Heat-bath dynamics of the Blume–Emery–Griffiths chain

Each site of an infinite chain has a spin +, 0 or −. There may be no bond +− or −+. A configuration's weight has a factor 4 for each bond ++ or −−, 2 for each spin 0 and 2 for each spin +. At rate 1 each site is redrawn given all the others. Bound the generator's gap Δ in equilibrium.

All bounds are rounded outwards (lower ones down, upper ones up). The percentage width comes from the printed bounds.

Minus the generator is H = Σhᵢ, with projectors hᵢ = 1 − (conditional average over site i). In each context, with a dot for that site, the odds of +:0:− are
16:1:0 in +·+
4:1:0 in +·0 0·+
2:2:1 in 0·0
0:1:2 in 0·− −·0
0:1:8 in −·−
Elsewhere its value is forced.
The moves connect all fillings of 2 or more sites, so only constants are invariant.

Path coupling gives Δ ≥ κ if a one-site difference between two copies always heals faster, by κ, than it spreads. The same update rule extends to forbidden configurations, so the copies may pass through those. The difference heals at rate 1, and spreads at the total variation by which it shifts a neighbour's law. When the site beyond is +, 0, −, that is:
difference | either side | worst total
+/0 | 12/85, 2/5, 2/3 | 4/3
+/− | 16/17, 4/5, 8/9 | 32/17
0/− | 4/5, 7/15, 2/9 | 8/5
So κ = 1 − 32/17 = −15/17, which fails.

H² is H plus anticommutators, and only nearby ones can be negative. They obey {hᵢ,hⱼ} ≥ −c(hᵢ + hⱼ), with c the largest canonical correlation below 1 between the two sites, given the rest. The leading cases, one for each nonzero value:
context | joint weights | c²
+··+ | [[64,4,0], [4,1,0], [0,0,0]] | 48²/(68·5·68·5) = 0.0199
+··0 | [[32,8,0], [2,2,1], [0,0,0]] | 92/425
+··− | [[0,4,0], [0,1,2], [0,0,0]] | 8²/(4·3·5·2) = 8/15
0··0 | [[8,2,0], [2,2,1], [0,1,2]] | 5625x² − 3025x + 64 = 0, x = 0.516
0··− | [[0,2,0], [0,2,4], [0,1,8]] | 10/27
−··− | [[0,0,0], [0,1,2], [0,2,16]] | 12²/(3·18·3·18) = 4/81
So c ≤ 0.731: H² ≥ (1 − 2c)H has coefficient −0.462 and fails.

The transfer matrix on +, 0, − is [[8,2,0], [2,2,1], [0,2,4]]. From x³ − 14x² + 50x − 32 = 0 its top eigenvalue is 8.644, with left vector (1, 0.3219, 0.06932) and right (1, 0.3219, 0.1386). Unrounded, these give P(++) = 0.831382, P(+0) = 0.066905, P(0+) = 0.066905, P(00) = 0.021537, P(0−) = 0.004638, P(−0) = 0.004638, P(−−) = 0.003995.

Upper bounds. A test function Σₓe^(ikx)uₓ gives Δ ≤ f/S, its Dirichlet form over its variance, per site. Below, [w] is 1 where the string w occurs and 0 elsewhere. For u = [−] at k = 0, f sums probability × rate × |change|² over one direction of each move that contributes: 0(−→+)0 0.00249 × 2/5 × 1; 0(−→0)0 0.00249 × 2/5 × 1; 0(−→0)− 0.00215 × 1/3 × 1; −(−→0)0 0.00215 × 1/3 × 1; −(−→0)− 0.00185 × 1/9 × 1. S is the Fourier sum of the covariances at all distances, and both come from unrounded values. The best few distinct bounds from each length of string, with k the best multiple of π/2 or π/3 for each u:
u | mean | covariance at distance 0, 1, … | k | S | f | Δ ≤
spin | 0.890 | 0.115, 0.0439, 0.0215 | 0 | 0.293 | 0.0786 | 0.269
[+] | 0.898 | 0.0914, 0.0245, 0.0106 | 0 | 0.184 | 0.0730 | 0.397
[−] | 0.00863 | 0.00856, 0.00392, 0.00201 | 0 | 0.0248 | 0.00363 | 0.147
[+] − [0] | 0.805 | 0.343, 0.0707, 0.0268 | 0 | 0.5931 | 0.2917 | 0.492
[0−] | 0.00464 | 0.00462, −0.0000215, 0.000103 | 0 | 0.00506 | 0.00220 | 0.435
[−−] | 0.00399 | 0.00398, 0.00183, 0.000840 | 0 | 0.0111 | 0.00225 | 0.203
[0−−] | 0.00215 | 0.00214, −4.61×10⁻⁶, −4.61×10⁻⁶ | 0 | 0.00223 | 0.000872 | 0.392
[−−−] | 0.00185 | 0.00185, 0.000852, 0.000392 | 0 | 0.005080 | 0.001526 | 0.301
Optimizing u on 2, 3, 4, 5, 6 sites (4, 10, 24, 58, 140 parameters, 0.2 s) gives Δ ≤ 0.122, 0.0960, 0.0883, 0.0848, 0.0830 at k = 0.

Lower bounds. Let εₘ be the least nonzero level of m consecutive terms with the worst fixed boundary. Terms more than 1 apart commute, so their products are ≥ 0, and ‖h‖ ≤ 1. Squaring the block and adding its translates, as Knabe did, then gives Δ ≥ (mεₘ − 1)/(m − 1), which no length below makes positive. A semidefinite program also finds a γ for which H² − γH splits into positive m-term pieces and positive distant products, so Δ ≥ γ.
m | largest matrix | εₘ ≥ | that boundary | unknowns in the program | γ | seconds
2 | 7 | 0.2697 | +…− | 9 | fails (≈ −0.44) | 0.03
3 | 17 | 0.1407 | 0…0 | 79 | fails (≈ −0.093) | 0.06
4 | 41 | 0.0916 | 0…− | 528 | fails (≈ −0.0055) | 0.2
5 | 99 | 0.0659 | 0…− | 3244 | 0.0154 | 9
6 | 239 | 0.0547 | 0…− | – | not run | 0.1

So 0.0154 ≤ Δ ≤ 0.0830, a width of 81% of the upper bound.